76 electrons in a three-dimensional parabolic dot

N = 76 electrons have H = Σ½(pᵢ² + rᵢ²) + ΣV(rᵢⱼ) on ℝ³, in oscillator units, with V = 2/r for each of 2850 pair distances r. This is Hooke's atom with ω = 1/4 in atomic units. E is the ground-state energy.

Bounds are rounded outwards (lower ones down, upper ones up), and the constants in the Onsager bound in the safe direction. Gaps come from the printed numbers.

Filling shells gives 2 × 1.5 + 6 × 2.5 + 12 × 3.5 + 20 × 4.5 + 30 × 5.5 + 6 × 6.5 = 354 for V = 0, of which 352.5 is internal. Keeping fractions x of the internal kinetic energy and y of the trap leaves 352.5√(xy).

Tangent: convexity in r² gives 1/r ≥ 3/(2 × 5.5) − r²/(2 × 5.5³). Over 2850 pairs that uses 76 × 2/5.5³ = 0.91360 of the trap, so E ≥ 1.5 + 352.5√0.08640 + 8550/5.5, at least 1659.65.

Pairs: give them 0.3 of the kinetic energy and 0.93 of the trap, as 0.6p²/76 + 0.93r²/152 + 2/r each. Its levels are certified to be at least 0.5607 if even and 0.5613 if odd, and the Young diagram [2³⁸] allows the most even pairs, (2850 − 1368)/2 = 741. So E ≥ 1.5 + 352.5√(0.7 × 0.07) + 741 × 0.5607 + 2109 × 0.5613 ≥ 1678.78. Giving them everything, as Hall and Post do, yields 1672.83.

Onsager: centre a countercharge 76 on the centre of mass, ρ = 0, filling a ball of radius 5.5. Its potential is at least 114(1 − ρ²/90.75)/5.5, and its self-energy is 3465.6/5.5. Spreading each electron in a ball of radius 5.5/∛76 costs at most 0.9∛76/5.5. As field energy is positive, ΣV + 0.91360 × ½Σρᵢ² ≥ 2 × (945.163 − 52.679) up to rounding, so E ≥ 1.5 + 352.5√0.08640 + 1784.968, at least 1890.08.

From above, average the C(42, 6) determinants of least quanta at internal frequency Ω. By relative quanta q, with 1/r in units of √(Ω/2π):
q | pairs | ⟨1/r⟩ | product
0 | 118.142 | 2 | 236.284
1 | 632.892 | 4/3 | 843.856
2 | 262.104 | 7/6 | 305.788
3 | 784.916 | 1 | 784.916
4 | 226.469 | 11/12 | 207.597
5 | 507.986 | 5/6 | 423.322
6 | 109.500 | 25/32 | 85.547
7 | 172.166 | 35/48 | 125.538
8 | 22.526 | 133/192 | 15.604
9 | 13.016 | 21/32 | 8.542
10 | 0.283 | 161/256 | 0.178
The sum is 3037.172, so the energy is 1.5 + 176.25(Ω + 1/Ω) + 2423.313√Ω, and Ω = 0.26 gives E ≤ 1960.87.

Relative to the shift 1960.87 − 354, the gaps are 19% for the tangent, 18% for pairs and 4.4% for Onsager, so 1890.08 ≤ E ≤ 1960.87.

For other N:
N | free | tangent point | tangent bound | radius | Onsager | Ω | upper
38 | 141 | 4.45 | 527.17 | 4.4 | 585.76 | 0.33 | 616.78
75 | 347.5 | 5.5 | 1623.68 | 5.45 | 1848.56 | 0.26 | 1917.88
77 | 360.5 | 5.55 | 1696.17 | 5.5 | 1932.60 | 0.26 | 2004.22
152 | 888 | 6.85 | 5233.85 | 6.85 | 6065.83 | 0.21 | 6226.64